Self-gravitating matter in 3D: 7 fermions (4 up, 3 down)

In the 3D continuum, with ħ = G = m = 1, 7 fermions (4 up, 3 down) have H = Σ pᵢ²/2 − Σ 1/rᵢⱼ, with 21 pairs. Bound the lowest energy E at zero total momentum.

Final and intermediate bounds are rounded outwards (lower ones down, upper ones up). Gaps come from the printed bounds.

1. Pairs. Since Σ pᵢ² = Σ (pᵢ − pⱼ)²/7, H is 2/7 of a sum over pairs of −∇² − 7/(2r), whose lowest even and odd levels are −49/16 and −49/64. Ignoring the Pauli principle, E ≥ −6·(49/16) = −147/8 ≥ −18.38.
The swaps of internal states sum to at least the total content (column − row) of the Young diagram with rows 4, 3, which is 6 + 0 = 6. So on average at least 27/2 pairs are odd in space, and E ≥ −(2/7)((15/2)(49/16) + (27/2)(49/64)) = −609/64 ≥ −9.52.

2. Each particle as a nucleus. Following Lévy-Leblond, H = Σᵢ Σⱼ (pⱼ²/12 − 1/(2rᵢⱼ)) over j ≠ i. For each i the other 6 are independent fermions with levels −3/(4n²), where n = 1, 2, 3, … has 1, 4, 9, … orbitals.
For seven choices of i they fill the shells as 2, 4, and Σ 1/n² = 2 + 4/4 = 3.
So E ≥ −(3/4)·(7·3) = −15.75.

3. A determinant. Fill the unit oscillator's orbitals, labelled by Cartesian quanta: (0,0,0) (1,0,0) (0,1,0) (0,0,1) for spin up; (0,0,0) (1,0,0) (0,1,0) for spin down. The pair distribution follows from the form factors ⟨a|e^(ik·r)|b⟩, quoted without e^(−x/2), where x = k²/2. Each mode contributes the Laguerre polynomial Lₙ(y) on the diagonal, and the squared modulus (m!/n!)y^(n−m)[Lₘ^(n−m)(y)]² between m < n quanta, with y half the square of that component of k. The squared form factors between different orbitals average to x/3 for (0,0,0)(1,0,0), (0,0,0)(0,1,0), (0,0,0)(0,0,1); x²/15 for (1,0,0)(0,1,0), (1,0,0)(0,0,1), (0,1,0)(0,0,1).
Averaged over directions, the square of the diagonal form factors' sum is 49 − 70x/3 + 43x²/15.
Exchange removes the sum of all squared moduli, 4 + x² (spin up) and 3 + 8x²/15 (spin down).
Halving the rest, Σ⟨e^(ik·rᵢⱼ)⟩ = (21 − 35x/3 + 2x²/3)e^(−x). By Fourier transformation, xʲe^(−x) adds to ⟨rˢ⟩ the Gaussian's value times (−s/2)(1 − s/2)…(j − 1 − s/2).
In Σ⟨1/rᵢⱼ⟩ the powers of x count as 1, 1/2, 3/4 times √(2/π), which gives (21 − 35/6 + 1/2)·√(2/π) ≥ 12.500.
No particle can lose a quantum, so the centre of mass is in its ground state, and the relative motion has the oscillator energy 5 + 9 = 14, half of it kinetic.
The best dilation gives E ≤ −12.500²/28 = −625/112 ≤ −5.58. Jensen's inequality with Σ⟨rᵢⱼ²⟩ = 98 would have given only −21³/(98·28) ≤ −3.37.

Result: −9.52 ≤ E ≤ −5.58. Relative to the trial state's total binding, 5.58, the gaps are 229% (pairs), 70.6% (even and odd pairs) and 182% (Lévy-Leblond). As bosons in one Gaussian, the 7 would reach −(21·√(2/π))²/18 ≤ −15.59, so the Pauli principle costs at least 6.07.

Second case. With ħ = G = m = 1, 7 fermions with 2, 2, 2 and 1 in four internal states have H = Σ pᵢ²/2 − Σ 1/rᵢⱼ, with 21 pairs.

1. Pairs. Since Σ pᵢ² = Σ (pᵢ − pⱼ)²/7, H is 2/7 of a sum over pairs of −∇² − 7/(2r), whose lowest even and odd levels are −49/16 and −49/64. Ignoring the Pauli principle, E ≥ −6·(49/16) = −147/8 ≥ −18.38.
The swaps of internal states sum to at least the total content (column − row) of the Young diagram with rows 2, 2, 2, 1, which is 1 − 1 − 3 − 3 = −6. So on average at least 15/2 pairs are odd in space, and E ≥ −(2/7)((27/2)(49/16) + (15/2)(49/64)) = −861/64 ≥ −13.46.

2. Each particle as a nucleus. Following Lévy-Leblond, H = Σᵢ Σⱼ (pⱼ²/12 − 1/(2rᵢⱼ)) over j ≠ i. For each i the other 6 are independent fermions with levels −3/(4n²), where n = 1, 2, 3, … has 1, 4, 9, … orbitals.
For six choices of i they fill the shells as 4, 2, and Σ 1/n² = 4 + 2/4 = 9/2.
For one choice of i they fill the shells as 3, 3, and Σ 1/n² = 3 + 3/4 = 15/4.
So E ≥ −(3/4)·(6·(9/2) + 15/4) = −369/16 ≥ −23.07.

3. A determinant. Fill the unit oscillator's orbitals, labelled by Cartesian quanta: (0,0,0) (1,0,0) for three internal states; (0,0,0) for one internal state. The squared form factors between different orbitals average to x/3 for (0,0,0)(1,0,0).
Averaged over directions, the square of the diagonal form factors' sum is 49 − 14x + 1.8x².
Exchange removes the sum of all squared moduli, 2 + x²/5 (each of three internal states) and 1 (one internal state).
Halving the rest, Σ⟨e^(ik·rᵢⱼ)⟩ = (21 − 7x + 0.6x²)e^(−x).
In Σ⟨1/rᵢⱼ⟩ the powers of x count as 1, 1/2, 3/4 times √(2/π), which gives (21 − 7/2 + 0.45)·√(2/π) ≥ 14.322.
No particle can lose a quantum, so the centre of mass is in its ground state, and the relative motion has the oscillator energy 3 + 9 = 12, half of it kinetic.
The best dilation gives E ≤ −14.322²/24 ≤ −8.54. Jensen's inequality with Σ⟨rᵢⱼ²⟩ = 84 would have given only −21³/(84·24) ≤ −4.59.

Result: −13.46 ≤ E ≤ −8.54. Relative to the trial state's total binding, 8.54, the gaps are 115% (pairs), 57.6% (even and odd pairs) and 170% (Lévy-Leblond). As bosons in one Gaussian, the 7 would reach −(21·√(2/π))²/18 ≤ −15.59, so the Pauli principle costs at least 2.13.

Third case. With ħ = G = m = 1, 7 fermions with 2, 1, 1, 1, 1 and 1 in six internal states have H = Σ pᵢ²/2 − Σ 1/rᵢⱼ, with 21 pairs.

1. Pairs. Since Σ pᵢ² = Σ (pᵢ − pⱼ)²/7, H is 2/7 of a sum over pairs of −∇² − 7/(2r), whose lowest even and odd levels are −49/16 and −49/64. Ignoring the Pauli principle, E ≥ −6·(49/16) = −147/8 ≥ −18.38.
The swaps of internal states sum to at least the total content (column − row) of the Young diagram with rows 2, 1, 1, 1, 1, 1, which is 1 − 1 − 2 − 3 − 4 − 5 = −14. So on average at least 7/2 pairs are odd in space, and E ≥ −(2/7)((35/2)(49/16) + (7/2)(49/64)) = −1029/64 ≥ −16.08.

2. Each particle as a nucleus. Following Lévy-Leblond, H = Σᵢ Σⱼ (pⱼ²/12 − 1/(2rᵢⱼ)) over j ≠ i. For each i the other 6 are independent fermions with levels −3/(4n²), where n = 1, 2, 3, … has 1, 4, 9, … orbitals.
For two choices of i they fill the shells as 6, and Σ 1/n² = 6.
For five choices of i they fill the shells as 5, 1, and Σ 1/n² = 5 + 1/4 = 21/4.
So E ≥ −(3/4)·(2·6 + 5·(21/4)) = −459/16 ≥ −28.69.

3. A determinant. Fill the unit oscillator's orbitals, labelled by Cartesian quanta: (0,0,0) (1,0,0) for one internal state; (0,0,0) for five internal states. The squared form factors between different orbitals average to x/3 for (0,0,0)(1,0,0).
Averaged over directions, the square of the diagonal form factors' sum is 49 − 14x/3 + x²/5.
Exchange removes the sum of all squared moduli, 2 + x²/5 (one internal state) and 1 (each of five internal states).
Halving the rest, Σ⟨e^(ik·rᵢⱼ)⟩ = (21 − 7x/3)e^(−x).
In Σ⟨1/rᵢⱼ⟩ the powers of x count as 1, 1/2 times √(2/π), which gives (21 − 7/6)·√(2/π) ≥ 15.824.
No particle can lose a quantum, so the centre of mass is in its ground state, and the relative motion has the oscillator energy 1 + 9 = 10, half of it kinetic.
The best dilation gives E ≤ −15.824²/20 ≤ −12.51. Jensen's inequality with Σ⟨rᵢⱼ²⟩ = 70 would have given only −21³/(70·20) ≤ −6.61.

Result: −16.08 ≤ E ≤ −12.51. Relative to the trial state's total binding, 12.51, the gaps are 46.9% (pairs), 28.5% (even and odd pairs) and 129% (Lévy-Leblond). As bosons in one Gaussian, the 7 would reach −(21·√(2/π))²/18 ≤ −15.59, which these bounds can't separate from E.